Temple's inequality for a well between two plateaus

(a) A particle on the line has H = −d²/dx² + V with V = 8 tanh⁴x − (1/2) tanh³x (ħ²/2m = 1). E₀ is its lowest energy. Enclose E₀ from the mean and variance of H in simple states, with a proved bound on the next level.
(b) As in (a), with V = 8 tanh⁴x − 2 tanh³x.
(c) As in (a), with V = 8 tanh⁴x − 4 tanh³x.

Bounds are rounded outwards (lower ones down, upper ones up), ρ is rounded down, and energy variances are rounded up. Gaps and percentages come from the rounded numbers as printed.

(a) Put t = tanh x ∈ (−1, 1), so that t′ = 1 − t² and V = 8t⁴ − t³/2, which tends to 17/2 on the left and 15/2 on the right.

Let E₁ be the bottom of the rest of the spectrum. The Rosen–Morse potential V₀ = 70t²/9 has levels eₙ = 70/9 − (7/3 − n)² while 7/3 − n > 0, and a continuum from 70/9. Since
  V − V₀ + 17/8 = 8t⁴ − t³/2 − 70t²/9 + 17/8 = 8(t² − t/32 − 1/2)² + (1/8)(t − 1)² + 103t²/1152 ≥ 0
min–max gives E₁ ≥ 6 − 17/8 = 31/8.

If E₁ ≥ ρ, then (H − E₀)(H − ρ) ≥ 0, so a state of mean energy η < ρ and variance σ² gives Temple's bounds η − σ²/(ρ − η) ≤ E₀ ≤ η. Take ρ = 31/8.

For ψ = φ = sech²x, (H − 2)ψ = (8t⁴ − t³/2 − 6t²)φ. Averaging over the normalized φ², (n + 4)⟨tⁿ⁺¹⟩ = n⟨tⁿ⁻¹⟩, so ⟨t²⟩ = 1/5, ⟨t³⟩ = 0, ⟨t⁴⟩ = 3/35, ⟨t⁵⟩ = 0, ⟨t⁶⟩ = 1/21, ⟨t⁷⟩ = 0 and ⟨t⁸⟩ = 1/33. Then
  (ψ, (H − 2)ψ) = ⟨8t⁴ − t³/2 − 6t²⟩ = 24/35 − 6/5 = −18/35
  ‖(H − 2)ψ‖² = ⟨64t⁸ − 8t⁷ − 383t⁶/4 + 6t⁵ + 36t⁴⟩ = 64/33 − 383/84 + 108/35 = 717/1540
so η = 2 − 18/35 = 52/35 and σ² = 717/1540 − (18/35)² < 0.202. Thus E₀ ≥ 52/35 − 0.202/(31/8 − 52/35) > 1.401.

So 1.401 ≤ E₀ ≤ 1.486, a gap of 5.8% of the zero-point energy (1.47). Numerically (uncertified) E₀ ≈ 1.4690. On the same scale the lower bound misses it by 4.6%, and the upper by 1.2%. With the numerical E₁ ≈ 4.590 for ρ, this state would give about 1.4206 (uncertified).

(b) Put t = tanh x ∈ (−1, 1), so that t′ = 1 − t² and V = 8t⁴ − 2t³, which tends to 10 on the left and 6 on the right.

The Rosen–Morse potential V₀ = 35t²/4 − 5t/4 has levels eₙ = 35/4 − (5/2 − n)² − (25/64)/(5/2 − n)² while 5/2 − n > √10/4, and a continuum from 15/2. Since
  V − V₀ + 8/3 = 8t⁴ − 2t³ − 35t²/4 + 5t/4 + 8/3 = 8(t² − t/8 − 11/20)² + (t + 1)(9/40 − 3t/40) + 13/600 ≥ 0
min–max gives E₁ ≥ 911/144 − 8/3 = 527/144.

Take ρ = 18/5.

For ψ = φ = e^(x/4) sech²x, (H − 31/16)ψ = (8t⁴ − 2t³ − 6t² + t)φ. Averaging over the normalized φ², (n + 4)⟨tⁿ⁺¹⟩ = n⟨tⁿ⁻¹⟩ + (1/2)⟨tⁿ⟩, so ⟨t⟩ = 1/8, ⟨t²⟩ = 17/80, ⟨t³⟩ = 19/320, ⟨t⁴⟩ = 61/640, ⟨t⁵⟩ = 73/2048, ⟨t⁶⟩ = 225/4096, ⟨t⁷⟩ = 1977/81920 and ⟨t⁸⟩ = 5907/163840. Then
  (ψ, (H − 31/16)ψ) = ⟨8t⁴ − 2t³ − 6t² + t⟩ = 61/80 − 19/160 − 51/40 + 1/8 = −81/160
  ‖(H − 31/16)ψ‖² = ⟨64t⁸ − 32t⁷ − 92t⁶ + 40t⁵ + 32t⁴ − 12t³ + t²⟩ = 5907/2560 − 1977/2560 − 5175/1024 + 365/256 + 61/20 − 57/80 + 17/80 = 2341/5120
so η = 31/16 − 81/160 = 229/160 and σ² = 2341/5120 − (81/160)² = 643/3200. Thus E₀ ≥ 229/160 − (643/3200)/(18/5 − 229/160) = 74319/55520 > 1.338.

So 1.338 ≤ E₀ ≤ 1.432, a gap of 6.6% of the zero-point energy (1.42). Numerically (uncertified) E₀ ≈ 1.4169. On the same scale the lower bound misses it by 5.6%, and the upper by 1.1%. With the numerical E₁ ≈ 4.388 for ρ, this state would give about 1.3633 (uncertified).

(c) Put t = tanh x ∈ (−1, 1), so that t′ = 1 − t² and V = 8t⁴ − 4t³, which tends to 12 on the left and 4 on the right.

The Rosen–Morse potential V₀ = 176t²/25 − 44t/25 has levels eₙ = 176/25 − (11/5 − n)² − (484/625)/(11/5 − n)² while 11/5 − n > √22/5, and a continuum from 132/25. Since
  V − V₀ + 2 = 8t⁴ − 4t³ − 176t²/25 + 44t/25 + 2 = 8(t² − t/4 − 9/20)² + (1 − t)(17t/50 + 19/50) ≥ 0
min–max gives E₁ ≥ 1139/225 − 2 = 689/225.

Take ρ = 61/20.

For ψ = φ = e^(x/2) (sech x)^(5/3), (H − 17/12)ψ = (8t⁴ − 4t³ − 40t²/9 + 5t/3)φ. Averaging over the normalized φ², (n + 10/3)⟨tⁿ⁺¹⟩ = n⟨tⁿ⁻¹⟩ + ⟨tⁿ⟩, so ⟨t⟩ = 3/10, ⟨t²⟩ = 3/10, ⟨t³⟩ = 27/160, ⟨t⁴⟩ = 27/160, ⟨t⁵⟩ = 81/704, ⟨t⁶⟩ = 81/704, ⟨t⁷⟩ = 243/2816 and ⟨t⁸⟩ = 243/2816. Then
  (ψ, (H − 17/12)ψ) = ⟨8t⁴ − 4t³ − 40t²/9 + 5t/3⟩ = 27/20 − 27/40 − 4/3 + 1/2 = −19/120
  ‖(H − 17/12)ψ‖² = ⟨64t⁸ − 64t⁷ − 496t⁶/9 + 560t⁵/9 + 520t⁴/81 − 400t³/27 + 25t²/9⟩ = 243/44 − 243/44 − 279/44 + 315/44 + 13/12 − 5/2 + 5/6 = 31/132
so η = 17/12 − 19/120 = 151/120 and σ² = 31/132 − (19/120)² < 0.21. Thus E₀ ≥ 151/120 − 0.21/(61/20 − 151/120) = 29441/25800 > 1.141.

So 1.141 ≤ E₀ ≤ 1.259, a gap of 9.2% of the zero-point energy (1.28). Numerically (uncertified) E₀ ≈ 1.2296. On the same scale the lower bound misses it by 6.9%, and the upper by 2.3%. With the numerical E₁ ≈ 3.661 for ρ, this state would give about 1.1709 (uncertified).